Gap at charge neutrality of a Dirac cone in a rectangular superlattice with plane group pg

In the infinite plane, H = σ·p + U + mσz with p = −i∇ and

U = 0.3 C₂
m = 0.3 + 0.2 C₁ − 0.2 C₃
C₁ = cos x
C₂ = sin x cos y
C₃ = sin 2y

The coordinates are the phases of the reciprocal basis vectors b₁ and b₂, the second anticlockwise of the first, and energies are in units of ħ|b₁| times the cone's velocity. Reciprocal vectors G = (h, j) have integer entries, and |G|² = h² + 0.5j². Number the bands in order as …, −1, 1, …, continuing from the bare cones. Bound Δ = min E₁(k) − max E₋₁(k). Γ is the point k = 0.

Bounds, including those on ‖W‖ and |k| below, are rounded outwards (lower ones down, upper ones up). Percentages and bounds on Δ come from the printed numbers.

Subdivision bounds the two entries of W = U + mσz: −0.21 ≤ 0.3 + 0.2 C₁ + 0.3 C₂ − 0.2 C₃ ≤ 0.81 and −0.81 ≤ −0.3 − 0.2 C₁ + 0.3 C₂ + 0.2 C₃ ≤ 0.21. So ‖W‖ ≤ 0.81.

H has no lowest level, so a truncated matrix A gives no bound by itself. In the window |E| < 0.67, and for |k| ≤ 0.613, an omitted wave keeps a margin d = |G| − 0.613 − 0.81 − 0.67. If every d is positive, the omitted block of H − E has an inverse between ±1/d, even while W is being switched on. So by the Schur complement, with N states kept, bands −1 and 1 lie between levels N/2 and N/2 + 1 of A − R and the same levels of A + R, where R = Σ W|p⟩⟨p|W/d over the omitted states. A bound counts only if it falls inside the window. Where a coarse search puts the edges:

states | least d | E₋₁ at (0, 0), in A | certified | E₁ at (0, 0), in A | certified
22 | (√3 − 0.613) − 1.48 ≈ −0.36 | −0.2744 | no bound | 0.2744 | no bound
46 | (√5.5 − 0.613) − 1.48 ≈ 0.25 | −0.2747 | [−0.2759, −0.2734] | 0.2747 | [0.2734, 0.2759]
94 | (√11 − 0.613) − 1.48 ≈ 1.22 | −0.27469 | [−0.27469, −0.27468] | 0.27469 | [0.27468, 0.27469]

In A, E₋₁ is too high with 22 states, and E₁ is too low with 22 states. The lattice's symmetries, with the spin turned to match and time reversed for each reflection, leave 1/2 of the zone, a quadrilateral with corners X = (1/2, 0), X′ = (−1/2, 0), S = (1/2, 1/2) and S′ = (−1/2, 1/2).

k | bare cones | E₋₁ | E₁
(0, 0) | 0, 0 | [−0.275, −0.274] | [0.274, 0.275]
(0, 1/2) | −0.35, 0.35 | [−0.434, −0.433] | [0.433, 0.434]
X | −0.50, 0.50 | [−0.474, −0.473] | [0.473, 0.474]
S | −0.61, 0.61 | [−0.580, −0.579] | [0.579, 0.580]

A is affine in k. On a triangle, the top Ritz value of A + R in the centre's states up to band −1 is convex, and so greatest at a corner. Six triangles give E₋₁ ≤ −0.244:

corners | top Ritz value there
(−1/4, 1/8), X′, S′ | −0.355, −0.450, −0.545
(0, 1/4), (−1/4, 1/8), S′ | −0.261, −0.354, −0.536
(0, 1/4), S, S′ | −0.312, −0.405, −0.406
(1/4, 1/8), S, (0, 1/4) | −0.354, −0.535, −0.261
X, X′, (0, 1/4) | −0.245, −0.244, −0.302
X, S, (1/4, 1/8) | −0.450, −0.545, −0.356

For E₁, add to A − R a large multiple of the projector on the centre's states up to band −1. By its rank, the least eigenvalue is still at most the level that bounds E₁. That is concave, and so least at a corner. Six triangles give E₁ ≥ 0.241:

corners | least eigenvalue there
(−1/4, 1/8), X′, S′ | 0.355, 0.449, 0.544
(0, 1/4), (−1/4, 1/8), S′ | 0.261, 0.354, 0.534
(0, 1/4), S, S′ | 0.312, 0.403, 0.402
(1/4, 1/8), S, (0, 1/4) | 0.354, 0.535, 0.261
X, X′, (0, 1/4) | 0.241, 0.242, 0.302
X, S, (1/4, 1/8) | 0.449, 0.545, 0.355

Conversely, E₋₁ ≥ −0.2746889 at Γ and E₁ ≤ 0.2746889 there too, so Δ ≤ 0.5493778. The slack is the distance to that, as a share of its size. Now bisect the worst cell repeatedly, each half keeping its parent's bound if that is better.

triangles | max E₋₁ ≤ | min E₁ ≥ | Δ ≥ | slack | time
6 + 6 | −0.244 | 0.241 | 0.485 | 12% | 0.2 s
24 + 24 | −0.263 | 0.263 | 0.526 | 4.3% | 1.1 s
100 + 100 | −0.2746843 | 0.2746843 | 0.5493686 | 0.0017% | 4.5 s

So 0.5493686 ≤ Δ ≤ 0.5493778. Discarding the cells whose bounds rule them out puts the maximum within 0.0028 of Γ and the minimum within 0.0028 of Γ, up to symmetry.